Lehmann's bounds on three ³Σu⁺ levels of two electrons on five charges 5/4 (line, R = 1.5 bohr)

Two electrons move in the continuum around fixed point charges: X(1), X(2), X(3), X(4) and X(5) lie on a line in that order, with spacing R, where R = 1.5. In atomic units Ĥ = h₁ + h₂ + 1/r₁₂, with h = −∇²/2 − (5/4)/r_X(1) − (5/4)/r_X(2) − (5/4)/r_X(3) − (5/4)/r_X(4) − (5/4)/r_X(5). Energies omit the Coulomb energy among the centres, 4·(25/16)/1.5 + 3·(25/16)/3 + 2·(25/16)/4.5 + (25/16)/6 ≈ 6.684. The point group is D∞h, of whose rotations about the z axis only multiples of 45° are used to sort the states. In the sector ³Σu⁺ (transforming like z), the levels are E₀ ≤ E₁ ≤ …, with each multiplet counted once. Enclose the lowest few together.

Energy bounds are rounded outwards (lower ones and ρ down, upper ones up), and certified gaps are rounded up. Heights above E₀ and their percentages come from the printed bounds.

The states of h below −1 are counted by the eigenvalues above 1 of its Birman–Schwinger kernel. Expanding that in 1425 Sturmians, with a bound on the rest, shows that eigenvalue number 24 is at most 0.986, so there are only 23: 5×σg + 4×σu + 3×πu + 2×πg + δg + δu. Gaussian orbitals |i⟩ approximate those, and 2×σg + πg more allow for correlation. Bounds on their residuals prove h ≥ Σ eᵢ|i⟩⟨i| − 1(1 − P), where P projects on all 27. These are the main ones used below, with their radius about the centre of charge, their mean inverse distance from each kind of centre (which shows where they sit) and their e:

orbital | √⟨r²⟩ | ⟨1/r_X(1)⟩ | ⟨1/r_X(2)⟩ | ⟨1/r_X(3)⟩ | e
1σg | 1.40 | 0.38 | 0.79 | 1.16 | −3.385
1σu | 2.07 | 0.52 | 0.87 | 0.58 | −3.012
2σg | 2.44 | 0.65 | 0.60 | 0.75 | −2.590
2σu | 2.89 | 0.72 | 0.55 | 0.47 | −2.110
3σg | 2.9 | 0.57 | 0.67 | 0.64 | −1.721
4σg | 2.7 | 0.30 | 0.40 | 0.53 | −1.603
3σu | 3.5 | 0.33 | 0.37 | 0.33 | −1.326

Without repulsion a configuration has its bare energy, the sum of its e. A state with an electron outside P is only known to lie above −3.385 − 1 = −4.385, a ceiling on every bound from these orbitals. Bazley's projection restores part of the repulsion: by Cauchy–Schwarz, 1/r₁₂ is at least the operator that is (Q r₁₂ Q)⁻¹ on a set Q of configurations and 0 elsewhere, so that replacement lowers every level.

Alone in Q, a configuration is lifted by 1/⟨r₁₂⟩, which is less than its true ⟨1/r₁₂⟩, while the others stay at their bare energies. The lowest few are:

sector | configuration | bare | ⟨r₁₂⟩ | bare + 1/⟨r₁₂⟩ | ⟨1/r₁₂⟩
³Σu⁺ | 1σg 1σu | −3.385 − 3.012 = −6.397 | 2.807 | −6.04 | 0.414
³Σu⁺ | 1σu 2σg | −3.012 − 2.590 = −5.602 | 3.530 | −5.32 | 0.372
³Σu⁺ | 1σg 2σu | −3.385 − 2.110 = −5.495 | 2.967 | −5.16 | 0.409
³Σu⁺ | 1σu 3σg | −3.012 − 1.721 = −4.733 | 3.157 | −4.42 | 0.416
³Σu⁺ | 1σg 3σu | −3.385 − 1.326 = −4.711 | 3.554 | −4.43 | 0.327
³Σu⁺ | 2σg 2σu | −2.590 − 2.110 = −4.700 | 4.068 | −4.45 | 0.348
³Σu⁺ | 1σu 4σg | −3.012 − 1.603 = −4.615 | 3.237 | −4.31 | 0.359

That projection supplies a ρ ≤ Eₙ. Take the lowest n Ritz functions ψ of K correlated Gaussians, with upper bounds λ and residuals r = (Ĥ − λ)ψ. If their matrix of (Ĥ − x)(Ĥ − ρ) has k negative eigenvalues, then at least k levels lie between x and ρ, so Eₙ₋ₖ > x. That is Lehmann's bound. Even with half its kinetic energy, h is certified to stay above −4.7. So with T the electrons' kinetic energy and any s > 0, Ĥ + c ≥ (T + s)/2 for c = 9.4 + s/2. Dividing the product by Ĥ + c gives a weighted bound, in which (ρ + c)μ takes the place of ‖r‖² when x is near λ, for a certified μ ≥ 2⟨r|(T + s)⁻¹|r⟩. For comparison, "one by one" estimates the gap from applying that to single functions from the top down, each taking as its ρ the better of the result for the level above and Bazley's bound on it.

³Σu⁺ has 7·4 (σg⊗σu) + 3·3 (πu⊗πg) + 1·1 (δg⊗δu) = 38 configurations. With Q made from the lowest orbitals:

orbitals | size of Q | E₀ ≥ | E₁ ≥ | E₂ ≥ | E₃ ≥
2 | 1 | −6.041 | −5.602 | −5.495 | −4.733
3 | 2 | −6.026 | −5.495 | −5.287 | −4.733
4 | 4 | −6.019 | −5.268 | −5.135 | −4.733
7 | 6 | −6.018 | −5.260 | −5.127 | −4.711
11 | 13 | −6.016 | −5.259 | −5.126 | −4.446
23 | 27 | −6.015 | −5.256 | −5.118 | −4.435
24 | 31 | −6.014 | −5.256 | −5.118 | −4.434
27 | 38 | −6.014 | −5.256 | −5.117 | −4.434

Take n = 3, ρ = −4.434, s = 2 and c = 10.4. In brackets is each Ritz value's gap to its weighted lower bound, with both rounded outwards:

K | λ₀ | λ₁ | λ₂ | seconds
6 | −5.929 (1.284) | −5.034 (1.562) | −4.912 (1.488) | 0.3
12 | −5.974 (0.265) | −5.178 (0.801) | −5.036 (0.834) | 0.7
24 | −5.997 (0.074) | −5.225 (0.253) | −5.082 (0.273) | 1.7
48 | −6.0049 (0.0153) | −5.239 (0.050) | −5.095 (0.069) | 4.8
96 | −6.0063 (0.0027) | −5.2416 (0.0069) | −5.098 (0.012) | 16
192 | −6.00658 (0.00025) | −5.24197 (0.00078) | −5.0991 (0.0013) | 55

At K = 192, the certified gaps compare with the estimates from the matrix's diagonal alone:

level | ‖r‖²/(ρ − λ) | unweighted gap | μ(ρ + c)/(ρ − λ) | weighted gap | one by one
E₀ | 0.106/1.57258 ≈ 0.067 | 0.068 | 6.30×10⁻⁵·5.966/1.57258 ≈ 0.00024 | 0.00025 | 0.00043
E₁ | 0.144/0.80797 ≈ 0.18 | 0.19 | 0.000104·5.966/0.80797 ≈ 0.00077 | 0.00078 | 0.0039
E₂ | 0.129/0.6651 ≈ 0.19 | 0.20 | 0.000130·5.966/0.6651 ≈ 0.0012 | 0.0013 | 0.0012

level | leading configurations (uncertified) | best enclosure | height above E₀
E₀ | 1σg 1σu 97% | [−6.00683, −6.00658] | —
E₁ | 1σu 2σg 91% | [−5.24275, −5.24197] | [0.76383, 0.76486] (±0.067%)
E₂ | 1σg 2σu 94% | [−5.1004, −5.0991] | [0.90618, 0.90773] (±0.085%)